Uncertainty principles compared for a cubic potential in three dimensions

A particle in three dimensions has H = −∇² + V with V = r³ + r² + r/2 (ħ²/2m = 1). E₀ is its lowest energy with angular momentum ℓ = 2. Find which inequalities for the kinetic energy T bound E₀, and how well.

Bounds are rounded outwards (lower ones down, upper ones up). Gaps and percentages come from the rounded numbers as printed.

Writing ψ = r²Yf(r), with Y a spherical harmonic, makes f a radial function in 7 dimensions, with ∇²f = f″ + 6f′/r and weight r⁶.

The radial field r^q has divergence (q + 6)r^(q − 1), so Cauchy–Schwarz gives 4T⟨r^(2q)⟩ ≥ (q + 6)²⟨r^(q − 1)⟩². The power means ⟨r^k⟩^(1/k) grow with k.

Hardy, q = −1. T ≥ (25/4)⟨1/r²⟩, so H ≥ U = r³ + r² + r/2 + 25/(4r²), and
  r²(U − 81/10) = r⁵ + r⁴ + r³/2 − 81r²/10 + 25/4 = (r − 6/5)²(r³ + 17r²/5 + 361r/50 + 1083/250) + 149/12500 ≥ 0
gives E₀ ≥ 81/10 = 8.1.

Coulomb, q = 0. With s = 1/⟨1/r⟩, T ≥ 9/s², while ⟨r³⟩ ≥ s³, ⟨r²⟩ ≥ s² and ⟨r⟩ ≥ s. So ⟨H⟩ ≥ F = s³ + s² + s/2 + 9/s², and
  s²(F − 49/5) = s⁵ + s⁴ + s³/2 − 49s²/5 + 9 = s(s − 4/3)²(s² + 11s/3 + 17/2) + (857/135)(s − 1020/857)² + 19/2571 ≥ 0
gives E₀ ≥ 49/5 = 9.8.

Intermediate, q = 1/2. With s = ⟨r⟩, ⟨1/√r⟩² ≥ 1/s and T ≥ 169/(16s²), while ⟨r³⟩ ≥ s³, ⟨r²⟩ ≥ s² and ⟨r⟩ = s. So ⟨H⟩ ≥ F = s³ + s² + s/2 + 169/(16s²), and
  s²(F − 32/3) = s⁵ + s⁴ + s³/2 − 32s²/3 + 169/16 = s(s − 4/3)²(s² + 11s/3 + 17/2) + (148/27)(s − 51/37)² + 263/1776 ≥ 0
gives E₀ ≥ 32/3 > 10.666.

Heisenberg, q = 1. With s = √⟨r²⟩, T ≥ 49/(4s²). But ⟨r⟩ ≤ s points the wrong way for r/2, so the minimum of s³ + s² + s/2 + 49/(4s²), about 11.65, is not shown to be a bound.

Upper bound. The mean energy of any trial state is at least E₀. The state f = e^(−a²r²/2) has ⟨rⁿ⁺²⟩/⟨rⁿ⟩ = (n + 7)/(2a²) and ⟨r⟩ = 16/(5√π·a), and kinetic energy 7a²/2. So ⟨H⟩ = 7a²/2 + 64/(5√π·a³) + 7/(2a²) + 8/(5√π·a), which has a minimum near a = 1.36, and a = 11/8 gives E₀ ≤ 847/128 + 32768/(6655√π) + 224/121 + 64/(55√π) < 11.903.

So 10.666 ≤ E₀ ≤ 11.903, a gap of 10% of the height above the bottom of the well. Numerically (uncertified) E₀ ≈ 11.8927. On the same scale the lower bounds 8.100, 9.800 and 10.666 miss it by 32%, 18% and 10%, and the upper by 0.087%.